Temple's bound with a proved gap for a 12-site piece of the triangular lattice in the Hubbard model

The sites, with one orbital each, lie on a triangular grid:

     1
   2   3
 4   5   6   7   8
           9      10
            11  12

The 17 nearest-neighbour bonds are 1–2–3, 4–5–6–7–8, 11–12, 1–3, 2–4, 2–5, 3–5, 3–6, 6–9, 7–9, 8–10, 9–11 and 10–12. The Hamiltonian is H = −t Σ hᵢⱼ + U Σ nᵢ↑nᵢ↓, where hᵢⱼ = Σσ (c†ᵢσ cⱼσ + h.c.) hops along a bond. Here t = 1 and U = 8, so energies are in units of t.

With four electrons and total spin 0, this finite lattice model has 1,716 multiplets, with energies E₀ ≤ E₁ ≤ …. We bound E₀ from both sides, using only products of the Hamiltonian with vectors.

Bounds are rounded outwards: lower ones (including Temple's ρ) down, and upper ones (the mean energies) up. Differences and percentages come from the printed numbers.

Temple's inequality says that a state with mean energy m and variance σ² gives E₀ ≥ m − σ²/(ρ − m), provided that m < ρ ≤ E₁. It follows from ⟨(H − E₀)(H − ρ)⟩ ≥ 0. A Ritz value for E₁ is an upper bound, so it can't serve as ρ. But the repulsion is positive, so no level Eⱼ falls as U grows, and at U = 0 all are known. The one-electron levels are −3.360, −2.283, −1.414, −1, −0.618, −0.155, 0.870, 1, 1.414, 1.618, 1.928 and 2. Listing their occupations from the lowest up, the free singlets begin:

level | occupations | energy
E₀ | 22 | −11.286
E₁ | 211 | −10.417
E₂ | 2101 | −10.003
E₃ | 21001 | −9.621
E₄ | 202 | −9.548
E₅ | 121 | −9.340

The free E₁ gives ρ = −10.417, but at U = 8 the best trial state has m = −9.8688348, which is above it. So start from E₅ ≥ −9.340 and raise U in steps, with the start and the steps planned from the numerical low spectrum up to the final U. Eⱼ ≥ x means that at most j levels lie below x, so finding i of them in a window under x leaves at most j − i below the window, there and at all larger U. Residuals verify each value to 10⁻⁴ (0.03 s in all, without the planning).

U | known | eigenvalues found below that | conclusion
0.5 | E₅ ≥ −9.340 | −9.3471, −9.4374 | E₃ ≥ −9.438
1.55 | E₃ ≥ −9.438 | −9.4442 | E₂ ≥ −9.445
3.2 | E₂ ≥ −9.445 | −9.4527 | E₁ ≥ −9.453

So ρ = −9.453 is valid at U = 8, whereas such a chain from E₃ or E₄ is estimated to end near −9.64 or −9.59. The trial states are Lanczos vectors grown from the free ground singlet, which has Σ⟨nᵢ↑nᵢ↓⟩ = 2×0.0110 + 0.0715 + 2×0.0545 + 0.0552 + 2×0.0638 + 2×0.0099 + 2×0.0034 = 0.4119, and so m ≈ −11.286 + 8×0.4119. The tridiagonal matrix begins with −7.99, 3.59, 11.28, 0.32, 2.88 on its diagonal and 4.49, 5.05, 9.13, 4.91 beside it. Lehmann's bound is Temple's for the vector of the same Krylov space that makes it highest. Widths are shares of the 1.88 that m gains in all.

Lanczos steps | m ≥ E₀ | σ² | ρ − m | Temple | width | Lehmann | width
0 | −7.990 | 20.2 | −1.463 | no bound | – | no bound | –
1 | −9.5293 | 2.675 | 0.0763 | −44.6 | 1865% | −43.5 | 1807%
2 | −9.667 | 0.588 | 0.214 | −12.42 | 146% | −11.94 | 121%
3 | −9.7673 | 0.403 | 0.3143 | −11.05 | 68% | −10.50 | 39%
4 | −9.813 | 0.184 | 0.360 | −10.33 | 28% | −10.10 | 15%
6 | −9.855 | 0.0695 | 0.402 | −10.03 | 9.3% | −9.931 | 4.0%
8 | −9.8663 | 0.01685 | 0.4133 | −9.908 | 2.2% | −9.886 | 1.0%
10 | −9.86846 | 0.00244 | 0.41546 | −9.8744 | 0.32% | −9.8716 | 0.17%
12 | −9.86874 | 0.000455 | 0.41574 | −9.8699 | 0.062% | −9.86931 | 0.030%
15 | −9.868829 | 0.000042 | 0.415829 | −9.86894 | 0.0059% | −9.868881 | 0.0028%
20 | −9.8688348 | 0.00000017 | 0.4158348 | −9.868836 | 0.000064% | −9.868836 | 0.000064%

Taking E₀ ≈ −9.8688348, after six steps the upper bound is off by 0.014 and Temple's by 0.16. The inequality allows the admixed states to sit at ρ, 0.416 above E₀, while their typical excitation energy σ²/(m − E₀) is 0.0695/0.014 ≈ 5.0. The numerical E₁ ≈ −8.780 in place of ρ would narrow Temple's last bracket by a factor of 2.62. Temple's result is −9.868836 ≤ E₀ ≤ −9.8688348. This singlet is nondegenerate, with the next at least 0.4158348 higher.